Weighted clusters for the spin-1/2 ring-exchange model on the J₁–J₂–J₃ honeycomb lattice, J = (1, 0.3, 0.4), K = 0.05

Spins 1/2 sit on the infinite J₁–J₂–J₃ honeycomb lattice. Its 2D cell has two sites (A1, A2), and A2(−1,0) is A2 shifted by (−1,0) cells. Each cell's twelve bonds form three symmetry classes:
class 1, J₁ = 1: A1–A2, A1–A2(−1,0), A1–A2(0,−1) (first neighbours, making a connected net)
class 2, J₂ = 0.3: A1–A1(1,0), A1–A1(0,1), A1–A1(1,−1), A2–A2(1,0), A2–A2(0,1), A2–A2(1,−1) (second neighbours, making separate nets)
class 3, J₃ = 0.4: A1–A2(1,−1), A1–A2(−1,1), A1–A2(−1,−1) (third neighbours, making separate nets)
H = Σ J Sᵢ·Sⱼ + K Σ R counts each bond once, with K = 0.05 and ħ = 1. Each cell has a term R on the rings A1–A1(0,1)–A1(1,0)–A2, A1–A1(0,1)–A2–A1(1,0), A1–A1(1,0)–A1(0,1)–A2, A1–A2(−1,0)–A2(0,−1)–A2, A1–A2(−1,0)–A2–A2(0,−1) and A1–A2(0,−1)–A2(−1,0)–A2. It is the cyclic permutation of the four spins plus its inverse. Bound the ground-state energy per site, e.

Bounds are rounded outwards (lower ones down, upper ones up), and a tiny safety margin can shift even round values. Gaps and percentages come from the printed numbers.

Let c₁, c₂, c₃ be the means of ⟨S·S⟩ over each class and r that of ⟨R⟩ over the rings. Then e = 1.5 c₁ + 0.9 c₂ + 0.6 c₃ + 0.15 r. One bond has S·S = −3/4, 1/4 at total spin 0, 1, with levels −0.75, 0.25 in class 1; −0.225, 0.075 in class 2; −0.3, 0.1 in class 3. R lies between −2 and 2. Term by term, e ≥ −(3/2) × 0.75 − 3 × 0.225 − (3/2) × 0.3 − 3 × 0.1 = −2.5500.

Any state bounds e from above. These repeat a unit along the given cell vectors, perhaps with commuting or disjoint gates on top, so that interval arithmetic can evaluate them on the infinite lattice.
optimized unit | repeated by | e ≤
two unentangled spins | (1,0) (0,1) | −0.3 + 10⁻⁶
one 16-site cluster | (3,−2) (1,2) | −0.5348
one 16-site cluster joined by three 4-site gates | (3,−2) (1,2) | −0.5603

For Anderson's cluster bound, spread one cell's total couplings, 3 for c₁, 1.8 for c₂, 1.2 for c₃ and 0.3 for r, over the matching terms in a cluster, to make an operator W. Averaged over its symmetry copies, ⟨W⟩ = 2e in the ground state, so e ≥ λ/2 for its lowest eigenvalue λ. The weights can be tuned, and other terms added with weights that cancel over equivalent places, since neither changes that average. These are six of 50 clusters tried with tuned weights, each the best trade-off of bound and simplicity in its size range, except IV, picked as a weaker contrast:
I, A1 with six of its twelve neighbours: A1, A2, A2(−1,0), A2(0,−1), A2(1,−1), A2(−1,1), A2(−1,−1)
II, a triangle with six of its 16 neighbours: A1, A2, A1(1,0), A1(0,1), A1(1,−1), A2(0,1), A2(−1,1), A1(1,1), A1(−1,1)
III, A1 with ten of its twelve neighbours: A1, A2, A2(−1,0), A2(0,−1), A2(−1,−1), A1(−1,0), A1(0,−1), A1(1,−1), A1(−1,1), A2(1,−1), A2(−1,1)
IV, a 6-site simplex with six of its 18 neighbours: A1, A2, A1(1,0), A2(0,−1), A1(1,−1), A2(1,−1), A1(0,1), A1(0,−1), A2(1,0), A2(−1,0), A1(2,−1), A2(1,−2)
V, A1 with eleven of its twelve neighbours and one further site: A1, A2, A2(−1,0), A2(0,−1), A1(−1,0), A1(0,−1), A1(1,−1), A1(−1,1), A1(1,0), A1(0,1), A2(1,−1), A2(−1,1), A1(1,1)
VI, a square with twelve of its 24 neighbours: A1, A1(1,0), A2(0,1), A2(−1,1), A2, A1(0,1), A1(1,−1), A2(−1,2), A2(1,0), A2(−1,0), A1(1,1), A1(−1,1), A2(0,−1), A1(0,2), A2(1,−1), A1(−1,2)

The table has certified lower bounds on e, with the number of free weights in brackets. The gap is from a row's best bound to the best trial state's energy, relative to 0.5978, that state's depth below the infinite-temperature energy 0.0375.
cluster | sites | bonds by class | equal weights | tuned weights | added pair terms | added four-site terms | gap | seconds
I | 7 | 3+9+3 | −0.7591 | −0.6156 (1) | none free | none free | 9.3% | <0.1
II | 9 | 7+12+5 | −0.7304 | −0.6069 (12) | −0.6064 (15) | −0.6048 (77) | 7.4% | 0.7
III | 11 | 11+16+7 | −0.6914 | −0.6054 (17) | −0.6031 (25) | not run | 7.2% | 1
IV | 12 | 12+18+9 | −0.7093 | −0.6209 (3) | none free | −0.6084 (13) | 8.0% | 0.8
V | 13 | 13+21+9 | −0.6625 | −0.5992 (23) | −0.5951 (37) | not run | 5.8% | 5
VI | 16 | 19+28+12 | −0.6562 | −0.5974 (16) | −0.5929 (27) | not run | 5.5% | 32
On VI, tuned weights close 61% of the gap from −0.6562 and added pair terms 4.7%. The 11 sites of III beat the 12 of IV by 0.0053.

Number the sites of II from 1 to 9. Each row's terms share its weight evenly.
for | terms | equal weight | mean in a ground state of that W | tuned weight
c₁ | 1–2, 2–3 | 6/7 | −0.381 | 1.746
c₁ | 2–4 | 3/7 | −0.372 | 0.972
c₁ | 4–6, 4–7 | 6/7 | −0.339 | 0.23
c₁ | 6–8, 7–9 | 6/7 | −0.583 | 0.052
c₂ | 1–3 | 0.15 | 0.241 | 0.394
c₂ | 1–4, 3–4 | 0.3 | 0.161 | 0.633
c₂ | 1–5, 3–5 | 0.3 | −0.488 | 0.23
c₂ | 1–9, 3–8 | 0.3 | 0.150 | 0.132
c₂ | 2–6, 2–7 | 0.3 | 0.160 | 0.173
c₂ | 4–8, 4–9 | 0.3 | 0.195 | 0.198
c₂ | 6–7 | 0.15 | 0.096 | 0.04
c₃ | 1–7, 3–6 | 0.48 | −0.179 | 0.023
c₃ | 2–5 | 0.24 | 0.208 | 0.399
c₃ | 2–8, 2–9 | 0.48 | −0.180 | 0.778
r | 1–3–4–2, 1–4–2–3, 1–4–3–2 | 0.15 | −0.562 | 0.327
r | 4–2–7–6, 4–7–2–6, 4–7–6–2 | 0.15 | −0.541 | −0.027
Equal weights let c₂ be −0.488 on 1–5 but 0.241 on the equivalent 1–3. Tuning gives these two terms the weights 0.12 and 0.39, and both means become 0.194 in a mixture of the tuned W's lowest states. For total Sᶻ = 1/2, 3/2, 5/2, 7/2, 9/2, W's lowest levels are −1.2140, −1.2140, −1.1958, −1.1132, 2.1000. With these rounded weights, interval Cholesky factorization proves W ≥ −1.2141, so e ≥ −0.6071. The table's −0.6069 comes from a separate certificate, with the weights tuned to seven decimals.

That optimum still tells apart operators that the lattice makes equivalent. Added terms equalize the set below, the best of up to four tried, using one of the three further free weights.
added terms | mean beforehand | weight
S·S on 5–8, 5–9 | 0.229 | 0.0689
S·S on 8–9 | 0.211 | −0.0689
The 16 earlier weights are now 1.696, 0.9705, 0.2723, 0.0612, 0.3926, 0.5291, 0.1711, 0.1628, 0.3048, 0.1992, 0.0404, 0.0223, 0.4017, 0.776, 0.2982, 0.0018. With this rounding, W ≥ −1.2130, so e ≥ −0.6065, a gain of 0.0006. The table's −0.6064 comes from a separate certificate, with all 15 free weights tuned to seven decimals.

The best lower bound is the table's entry for VI with added pair terms, whose certificate isn't printed. So −0.5929 ≤ e ≤ −0.5603, which is 0.2603 to 0.2929 below the unentangled state's −0.3. Diagonalizing 20 sites with periods (4,−2) (1,2) gives an uncertified −0.5889.
uncertified mean | optimum of cluster VI | best trial state | difference × coefficient in e
c₁ | −0.3695 | −0.3557 | 0.0207
c₂ | 0.1773 | 0.1620 | −0.0138
c₃ | −0.1920 | −0.1558 | 0.0217
r | −0.5531 | −0.5281 | 0.0038
The last column adds up to 0.0324, which differs from cluster VI's gap of 0.0326 owing to rounding.

Retuning cluster V, without added terms, at other values of K gives these bounds, beside its uncertified means:
K | e ≥ | c₁ | c₂ | c₃ | r
−0.55 | −2.5501 | 0.25 | 0.25 | 0.25 | 2.00
−0.35 | −1.3501 | 0.25 | 0.25 | 0.25 | 2.00
−0.15 | −0.5148 | −0.06 | −0.004 | −0.34 | 0.48
0.25 | −0.9453 | −0.37 | 0.18 | −0.19 | −0.59
0.45 | −1.2988 | −0.36 | 0.17 | −0.18 | −0.59
0.85 | −2.0147 | −0.34 | 0.15 | −0.18 | −0.60
Used as a trial state at another K, the original ground state has energy e + (3r)(K − 0.05), which can't be below that row's bound. Since e ≤ −0.5603, K = 0.85 gives r ≥ (−2.0147 + 0.5603)/2.4 ≥ −0.606 and K = −0.15 gives r ≤ (−0.5148 + 0.5603)/(−0.6) ≤ −0.075.